Two qubits with YY coupling, and one mode with longitudinal coupling

With Pauli matrices X, Y, Z and an untruncated oscillator a, in units of a's quantum,
H = Z₁ + Z₂ + Y₁Y₂ + a†a + (Z₁ + Z₂)(a + a†).
Bound the ground energy E from below, by sums of squares and by constraints on the ground state's moments.

Bounds are rounded outwards (lower ones down, upper ones up). Gaps and percentages come from the printed numbers.

H is real and commutes with Z₁Z₂ and the relabelling (2 → 1, 1 → 2). A Ritz state with up to 20 quanta gives E ≤ −6.05212725, which is S ≈ 3.82 below the uncoupled level at −2.236. Dropping the square A†A with A = Z₁ + Z₂ + a leaves −2 + Z₁ + Z₂ + Y₁Y₂ − 2Z₁Z₂, so E ≥ −6.2361, a gap of 0.048 S.

Any other squares A†A may be dropped too, if what remains acts on the qubits alone. Letting A combine a, a† and qubit operators of the same symmetry gives −6.0592, closing 96% of that gap. Further terms in A, the best pair first, with the runners-up in brackets:
X₁X₂a and X₁X₂a†: −6.0572, 97% closed (in their place, the pair with Y₁Y₂a would reach about −6.0572 and that with (Z₁a + Z₂a) −6.0592).

Pruned and rounded, such a certificate is H = R + Σ Qᵢⱼvᵢ†vⱼ, with Q positive semidefinite and given by its lower triangle:
v = (1, Z₁ + Z₂, X₁X₂, i(X₁Y₂ + Y₁X₂), Y₁Y₂, Z₁Z₂, a, a†),
Q = [0.361; 0, 1.006; 0.055, 0.029, 0.608; 0, −0.125, −0.25, 0.263; 0.055, −0.029, 0.112, 0.25, 0.608; −0.36, 0, −0.055, 0, −0.055, 0.361; 0, 0.986, −0.046, −0.048, 0.046, 0, 0.99; 0, 0.014, 0.046, −0.048, −0.046, 0, 0, 0.01].
Expanding reproduces H's terms with oscillators, here up to adjoints and relabelling:
Z₁a: 0.986 + 0.014 = 1
a†a: 0.99 + 0.01 = 1
X₁X₂a: −0.046 + 0.046 = 0
iX₁Y₂a: 0.048 − 0.048 = 0
Y₁Y₂a: 0.046 − 0.046 = 0
What remains is R = −4.486 + 0.28(X₁X₂ + Y₁Y₂) − 1.594Z₁Z₂, whose lowest eigenvalue gives E ≥ −6.08. This short version closes 85% of the first gap.

Allowing every A that is linear in the oscillator is the same as minimizing ⟨H⟩ over moments of degree 2 with all ⟨A†A⟩ ≥ 0, and gives −6.05212742. An eigenstate also has ⟨[H, O]⟩ = 0.
A ground state has ⟨O†[H, O]⟩ ≥ 0 as well, since O cannot lower its energy. One case limits the fourth moment:
O = a²: ⟨2(Z₁a†²a + Z₂a†²a) + 2a†²a²⟩ ≤ 0.

In the table O runs over the products whose commutator fits the degree, and ⟨Oᵢ†[H, Oⱼ]⟩ is a positive matrix. A row keeps the bound from a subset of its constraints if that came out higher.
constraints | moments | lower bound | gap/S | time
degree 2: squares | 21 | −6.05212742 | 4.5e-8 | 10 ms
and [H, O] | 21 | −6.05212731 | 1.6e-8 | 10 ms
and O†[H, O] | 21 | −6.05212731* | 1.6e-8 | 40 ms
degree 4: squares alone | 50 | −6.05212742 | 4.5e-8 | 20 ms
and O†[H, O] for O = a² | 50 | −6.05212730 | 1.3e-8 | 30 ms
and [H, O] | 50 | −6.05212729 | 1.0e-8 | 30 ms
and O†[H, O] | 50 | −6.05212729* | 1.0e-8 | 80 ms
*Proved, but the solver was too inaccurate to tell whether these constraints give more.
Squares of degree 4 alone gain nothing, as their quartic terms cannot cancel. The solver's residuals are bounded with the ground state's ‖aᵏψ‖ ≤ 2ᵏ, which follows from taking those powers for O. Maximizing ⟨H⟩ under the last row's constraints gives E ≤ −6.052065 with no trial state.

With ⟨H⟩ held below the Ritz bound, the sixth row encloses these moments of the equal mixture of ground states:
moment | first row's optimum (uncertified) | proved
⟨Z₁⟩ | −0.994 | [−0.9944, −0.9942]
⟨Y₁Y₂⟩ | −0.104 | [−0.1043, −0.1041]
⟨Z₁a⟩ | −1.979 | [−1.9786, −1.9785]
⟨a²⟩ | 3.957 | [3.9570, 3.9571]
⟨a†a⟩ | 3.955 | [3.9546, 3.9547]